Ground-state bootstrap of a soft mode with three components

On the whole of ℝ³, with ħ = 1, H = ½(p_x² + p_y² + p_z²) + V and
  V = (x² + y² + z²) + (x² + y² + z²)² − 0.5(x²y² + x²z² + y²z²) + 0.1(x² + y² + z²)³.
Bound the ground energy E₀ on both sides.

Bounds, including derived ones, are rounded outwards (lower ones down, upper ones up). Widths and growth factors come from the printed numbers, and keep two significant digits.

Expanded, V = 0.1x⁶ + 0.3x⁴y² + 0.3x⁴z² + 0.3x²y⁴ + 0.6x²y²z² + 0.3x²z⁴ + 0.1y⁶ + 0.3y⁴z² + 0.3y²z⁴ + 0.1z⁶ + x⁴ + 1.5x²y² + 1.5x²z² + y⁴ + 1.5y²z² + z⁴ + x² + y² + z². The ground state is invariant under z → −z, y → −y, x → −x, (y, z) → (z, y) and (x, y) → (y, x). The partial derivatives of V are
  V_x = 0.6x⁵ + 1.2x³y² + 1.2x³z² + 0.6xy⁴ + 1.2xy²z² + 0.6xz⁴ + 4x³ + 3xy² + 3xz² + 2x
  V_y = 0.6x⁴y + 1.2x²y³ + 1.2x²yz² + 0.6y⁵ + 1.2y³z² + 0.6yz⁴ + 3x²y + 4y³ + 3yz² + 2y
  V_z = 0.6x⁴z + 1.2x²y²z + 1.2x²z³ + 0.6y⁴z + 1.2y²z³ + 0.6z⁵ + 3x²z + 3y²z + 4z³ + 2z
Stationarity, ⟨[H, O]⟩ = 0, gives
  O = xp_x: ⟨p_x²⟩ = 0.6⟨x⁶⟩ + 1.2⟨x⁴y²⟩ + 1.2⟨x⁴z²⟩ + 0.6⟨x²y⁴⟩ + 1.2⟨x²y²z²⟩ + 0.6⟨x²z⁴⟩ + 4⟨x⁴⟩ + 3⟨x²y²⟩ + 3⟨x²z²⟩ + 2⟨x²⟩
So E₀ = ⟨ε⟩, with ε = 0.4x⁶ + 1.2x⁴y² + 1.2x⁴z² + 1.2x²y⁴ + 2.4x²y²z² + 1.2x²z⁴ + 0.4y⁶ + 1.2y⁴z² + 1.2y²z⁴ + 0.4z⁶ + 3x⁴ + 4.5x²y² + 4.5x²z² + 3y⁴ + 4.5y²z² + 3z⁴ + 2x² + 2y² + 2z².

Every state has ⟨O†O⟩ ≥ 0, and the ground state also has ⟨O†[H, O]⟩ ≥ 0, as O cannot lower its energy. For O = ∂_x + W, with a polynomial W, these are ⟨P⟩ ≥ 0 and ⟨N⟩ ≥ 0, where
  P = xV_x + W² − W_x, N = ½V_xx − 2WV_x + 0.5|∇W|², and likewise in the other variables.

From below:
  O = ∂_x + 2.05x + 0.447x³ + 0.363xy² + 0.363xz²: P₁ = 0.799809x⁶ + 1.524522x⁴y² + 1.524522x⁴z² + 0.731769x²y⁴ + 1.463538x²y²z² + 0.731769x²z⁴ + 5.8327x⁴ + 4.4883x²y² + 4.4883x²z² + 4.8615x² − 0.363y² − 0.363z² − 2.05
  O = ∂_y + 2.05y + 0.363x²y + 0.447y³ + 0.363yz²: P₂ = 0.731769x⁴y² + 1.524522x²y⁴ + 1.463538x²y²z² + 0.799809y⁶ + 1.524522y⁴z² + 0.731769y²z⁴ + 4.4883x²y² + 5.8327y⁴ + 4.4883y²z² − 0.363x² + 4.8615y² − 0.363z² − 2.05
  O = ∂_z + 2.05z + 0.363x²z + 0.363y²z + 0.447z³: P₃ = 0.731769x⁴z² + 1.463538x²y²z² + 1.524522x²z⁴ + 0.731769y⁴z² + 1.524522y²z⁴ + 0.799809z⁶ + 4.4883x²z² + 4.4883y²z² + 5.8327z⁴ − 0.363x² − 0.363y² + 4.8615z² − 2.05
  ε − 0.5P₁ − 0.5P₂ − 0.5P₃ = 0.0000955x⁶ + 0.0718545x⁴y² + 0.0718545x⁴z² + 0.0718545x²y⁴ + 0.204693x²y²z² + 0.0718545x²z⁴ + 0.0000955y⁶ + 0.0718545y⁴z² + 0.0718545y²z⁴ + 0.0000955z⁶ + 0.08365x⁴ + 0.0117x²y² + 0.0117x²z² + 0.08365y⁴ + 0.0117y²z² + 0.08365z⁴ − 0.06775x² − 0.06775y² − 0.06775z² + 3.075
This equals 3.049 + Σ vᵀGv, where the positive pivots of G's Gaussian elimination show that it is a sum of squares:
  v = (z², y², x², 1), G = [0.08373, 0.06585, 0.03585, −0.040375; 0.06585, 0.08373, 0.03585, −0.040375; 0.03585, 0.03585, 0.08365, −0.033875; −0.040375, −0.040375, −0.033875, 0.026], pivots ≈ 0.084, 0.032, 0.066, 0.0010
  v = (xz², xy², x³), G = [0.0716545, −0.0356535, −0.00057275; −0.0356535, 0.0716545, −0.00057275; −0.00057275, −0.00057275, 0.0000955], pivots ≈ 0.072, 0.054, 7.7×10⁻⁵
  v = (yz², y³, x²y, y), G = [0.0718545, −0.00007275, 0.069, −0.03; −0.00007275, 0.0000955, 0.0001, −0.00004; 0.069, 0.0001, 0.073, −0.03; −0.03, −0.00004, −0.03, 0.013], pivots ≈ 0.072, 9.5×10⁻⁵, 0.0064, 2.5×10⁻⁴
  v = (z³, y²z, x²z, z), G = [0.0000955, 0, 0.0001, −0.00004; 0, 0.072, 0.069, −0.03; 0.0001, 0.069, 0.073, −0.03; −0.00004, −0.03, −0.03, 0.013], pivots ≈ 9.6×10⁻⁵, 0.072, 0.0068, 2.7×10⁻⁴
Hence E₀ ≥ 3.049.

From above:
  O = ∂_x + 2.8x: N₄ = −3.36x⁶ − 6.72x⁴y² − 6.72x⁴z² − 3.36x²y⁴ − 6.72x²y²z² − 3.36x²z⁴ − 20.9x⁴ − 15x²y² − 15x²z² + 0.3y⁴ + 0.6y²z² + 0.3z⁴ − 5.2x² + 1.5y² + 1.5z² + 4.92
  O = ∂_y + 2.8y: N₅ = −3.36x⁴y² − 6.72x²y⁴ − 6.72x²y²z² − 3.36y⁶ − 6.72y⁴z² − 3.36y²z⁴ + 0.3x⁴ − 15x²y² + 0.6x²z² − 20.9y⁴ − 15y²z² + 0.3z⁴ + 1.5x² − 5.2y² + 1.5z² + 4.92
  O = ∂_z + 2.8z: N₆ = −3.36x⁴z² − 6.72x²y²z² − 6.72x²z⁴ − 3.36y⁴z² − 6.72y²z⁴ − 3.36z⁶ + 0.3x⁴ + 0.6x²y² − 15x²z² + 0.3y⁴ − 15y²z² − 20.9z⁴ + 1.5x² + 1.5y² − 5.2z² + 4.92
  −ε − 0.2N₄ − 0.2N₅ − 0.2N₆ = 0.272x⁶ + 0.816x⁴y² + 0.816x⁴z² + 0.816x²y⁴ + 1.632x²y²z² + 0.816x²z⁴ + 0.272y⁶ + 0.816y⁴z² + 0.816y²z⁴ + 0.272z⁶ + 1.06x⁴ + 1.38x²y² + 1.38x²z² + 1.06y⁴ + 1.38y²z² + 1.06z⁴ − 1.56x² − 1.56y² − 1.56z² − 2.952
This equals −3.57 + 0.272z⁶ + Σ vᵀGv:
  v = (z², y², x², 1), G = [1.06, 1.18, 1.02, −0.78; 1.18, 1.58, 1.18, −0.935; 1.02, 1.18, 1.42, −0.85; −0.78, −0.935, −0.85, 0.618], pivots ≈ 1.1, 0.27, 0.43, 0.0093
  v = (xz², x³, x), G = [0.816, 0.408, −0.33; 0.408, 0.272, −0.18; −0.33, −0.18, 0.14], pivots ≈ 0.82, 0.068, 0.0032
  v = (y³, x²y + yz², y), G = [0.272, 0.408, −0.26; 0.408, 0.816, −0.49; −0.26, −0.49, 0.31], pivots ≈ 0.27, 0.20, 0.012
Hence E₀ ≤ 3.57.

Give weight 1 to x, y and z and weight 3 to each momentum. Both conditions, for all O up to a total weight, and stationarity, for products of two such O, form a semidefinite program in the moments. Its least and greatest ⟨H⟩ bound E₀, and its duals are checked exactly. The width between the bounds is relative to the zero-point energy, E₀ − min V ≈ 3.08.

constraints | free moments | lower | upper | width | seconds
⟨V⟩ with position moments only | 6 | −0.0001 | none | — | 0.03
weight 3, without ⟨O†[H, O]⟩ ≥ 0 | 6 | 3.051 | none | — | 0.05
weight 3 (23 operators) | 8 | 3.051 | 3.41 | 0.12 | 0.06
weight 4 (47 operators) | 16 | 3.07431 | 3.07580 | 4.8×10⁻⁴ | 0.2
weight 5 (86 operators) | 26 | 3.0752493 | 3.075269 | 6.4×10⁻⁶ | 0.4
weight 6 (150 operators) | 40 | 3.07525786 | 3.07525824 | 1.2×10⁻⁷ | 0.8

Trial states give E₀ ≤ 3.0821 (Hartree product) and E₀ ≤ 3.07525806 (24 oscillator states a variable). The bootstrap's upper bound passes the first at weight 4.

With constraints left out at weight 4, each bound's distance from the opposite end of the best interval, [3.07525786, 3.07525806], grows by the factor in brackets:

restriction | lower | upper
no O above weight 3 mixes variables | 3.0723 (×3.1) | 3.18 (×190)
no O above weight 3 mixes three variables | 3.07431 (×1.0) | 3.07609 (×1.5)
⟨O†O⟩ only without momenta | 1.40 (×1800) | 3.53 (×840)
⟨O†[H, O]⟩ ≥ 0 only to weight 3, stationarity kept | 3.0741 (×1.2) | 3.0768 (×2.8)
⟨O†O⟩ only to weight 3 | 3.051 (×26) | 3.41 (×620)

The same constraints bound other means. The further columns are uncertified.

mean of | certified at weight 4 | a loose optimum at weight 3, without ⟨O†[H, O]⟩ ≥ 0 | Hartree product state
x² | [0.2004, 0.2024] | 0.22 | 0.20
x²y² | [0.0385, 0.0406] | 0.047 | 0.040
x⁴ | [0.1149, 0.1207] | 0.047 | 0.11
p_x² | [1.2464, 1.2488] | 1.25 | 1.25

O = x − 0.02x³ + 0.01xy² + 0.01xz² has zero mean, ⟨O[H, O]⟩ ≤ 0.4922 and ⟨O²⟩ ≥ 0.1973, so E₁ − E₀ ≤ 2.495 (diagonalization gives 2.463). The variance of x is at least 0.2, so the dipole sum rule makes its polarizability at least 4 × 0.2² ≥ 0.160. The harmonic approximation min V + ½Σω, with min V ≈ 0 and ω ≈ 1.41, 1.41, 1.41, gives 2.115, which is provably too low.